Consistent marginals for the spin-1 Heisenberg two-leg ladder with single-ion anisotropy and a field along z

Each cell n ∈ ℤ has spins aₙ and bₙ of length 1 (ħ = 1), and

H = Σₙ [aₙ·aₙ₊₁ + bₙ·bₙ₊₁ + 0.75 aₙ·bₙ − 0.5 [(aᶻₙ)² + (bᶻₙ)²] − 2 (aᶻₙ + bᶻₙ)].

Bound the ground-state energy per cell, e, by requiring a cluster's density matrix to look translation invariant.

Gaps and percentages come from the printed, rounded numbers, unless stated otherwise.

On the consecutive sites a₁, b₁, a₂, b₂, a₃ (written a₁…a₃), sharing each term equally among its copies gives

K = (1/2) (a₁·a₂ + a₂·a₃) + b₁·b₂ + (3/8) (a₁·b₁ + a₂·b₂) − (1/6) [(aᶻ₁)² + (aᶻ₂)² + (aᶻ₃)²] − (1/4) [(bᶻ₁)² + (bᶻ₂)²] − (2/3) (aᶻ₁ + aᶻ₂ + aᶻ₃) − bᶻ₁ − bᶻ₂,

whose translates add up to H. The lowest sectors of K begin at −5.3853 for total Sᶻ = 1 (45 states), −5.217 for 2 (30) and −4.644 for 3 (15). So e ≥ −5.386 (bounds are verified and rounded outwards). Averaged over translations, the true state has the same reduced density matrix (marginal) on a₁b₁a₂ and a₂b₂a₃, and minimizing ⟨K⟩ under that condition raises the bound to −4.901. To see what matters, each row below requires one more operator to have the same mean on all its copies in the cluster. Each was picked for its gain and simplicity, from up to 13 tried at that step. Any last rows that gained almost nothing are left out.

operator | copies' means in the previous optimal density matrix | e ≥ | part of the full gain so far | lost if only this row is dropped (from unrounded values)
aᶻₙ | 0.73, −0.66, 0.85 | −5.005 | 79% | 44%
aᶻₙbᶻₙaᶻₙ₊₁ | −0.02, −0.21 | −4.972 | 85% | 9%
aₙ·bₙ | −1.06, −0.82 | −4.959 | 88% | 5%
bᶻₙ(aᶻₙ₊₁)² | 0.18, −0.02 | −4.936 | 93% | 6%
bˣₙaˣₙ₊₁ + bʸₙaʸₙ₊₁ | 0.714, 0.637 | −4.930 | 94% | 1%
{aₙ·aₙ₊₁, aₙ₊₁·bₙ} (anticommutator) | −1.96, −1.82 | −4.926 | 95% | 0.8%

The multipliers of these conditions add terms that cancel between translates. Rounded, they give the certificate

K′ = 0.5 a₁·a₂ + 0.5 a₂·a₃ + b₁·b₂ + 0.2 a₁·b₁ + 0.55 a₂·b₂ − 0.2 (aᶻ₁)² − 0.1 (aᶻ₂)² − 0.2 (aᶻ₃)² − 0.25 (bᶻ₁)² − 0.25 (bᶻ₂)² − 0.4 aᶻ₁ − 1.1 aᶻ₂ − 0.5 aᶻ₃ − bᶻ₁ − bᶻ₂ + 0.5 aᶻ₁bᶻ₁aᶻ₂ − 0.5 aᶻ₂bᶻ₂aᶻ₃ + 0.4 bᶻ₁(aᶻ₂)² − 0.4 bᶻ₂(aᶻ₃)² + 0.2 (bˣ₁aˣ₂ + bʸ₁aʸ₂) − 0.2 (bˣ₂aˣ₃ + bʸ₂aʸ₃) − 0.1 {a₁·a₂, a₂·b₁} + 0.1 {a₂·a₃, a₃·b₂}.

The lowest sectors of K′ begin at −4.895 for total Sᶻ = −1, −4.881 for 0, −4.930 for 1 and −4.946 for 2. So e ≥ −4.946. The last row's −4.926 uses the multipliers before rounding, and the full −4.901 uses all the conditions, in separate certificates.

Matrix-product states of bond dimension χ give e ≤ −4.330 (χ = 2), −4.534 (χ = 4), −4.556 (χ = 8), −4.564 (χ = 16) and −4.565 (χ = 32). The best product state found has −4.067, so the correlation energy is about 0.498. The table's three lower bounds impose no condition, equal means for the terms of H, and equal marginals. The gap from the third to −4.565 is given relative to the correlation energy.

best cluster tried of each length | states | no condition | terms of H | marginals | gap | time
a₁…b₂ | 81 | −5.182 | −5.182 | −5.182 | 124% | 0.2 s
a₁…a₃ | 243 | −5.386 | −4.965 | −4.901 | 67% | 0.1 s
a₁…b₃ | 729 | −5.042 | −4.748 | −4.718 | 31% | 0.7 s

Hence −4.718 ≤ e ≤ −4.565. The lower bound comes from the marginals on a₁…b₃, by a separate certificate that is not printed. On a₁…b₃, operators outside H close 16% of the gap left at −4.748.

uncertified mean (a selection) | optimum on 5 spins | on 6 | trial state
aₙ·aₙ₊₁ | −1.100 | −1.055 | −1.028
bₙ·bₙ₊₁ | −1.600 | −1.055 | −1.028
aₙ·bₙ | −0.828 | −0.862 | −0.945
(aᶻₙ)² | 0.603 | 0.628 | 0.623
(bᶻₙ)² | 0.637 | 0.628 | 0.623
aᶻₙ | 0.318 | 0.333 | 0.294
bᶻₙ | 0.161 | 0.333 | 0.294
aᶻₙbᶻₙaᶻₙ₊₁ | −0.054 | −0.106 | −0.092

The optimum has entropy 0.95 bits on a₁…a₃ but 2.57 on a₁b₁a₂, a drop that no translation-invariant state can have. On a₁…b₃ the drop is 2.2 bits.

With coefficient g on O = aᶻₙ + bᶻₙ, equal marginals within a₁…b₃ and freshly optimized trial states with χ ≤ 16 give:

g | e ≥ | e ≤ | product state | gap | ⟨O⟩ at the optimum | in the trial state
−0.5 | −4.409 | −4.264 | −3.750 | 28% | 0.000 | 0.000
−1 | −4.409 | −4.264 | −3.750 | 28% | 0.000 | 0.000
−2 | −4.718 | −4.564 | −4.067 | 31% | 0.667 | 0.590
−3 | −5.503 | −5.356 | −5.060 | 50% | 1.000 | 0.998
−4 | −6.673 | −6.570 | −6.453 | 88% | 1.333 | 1.437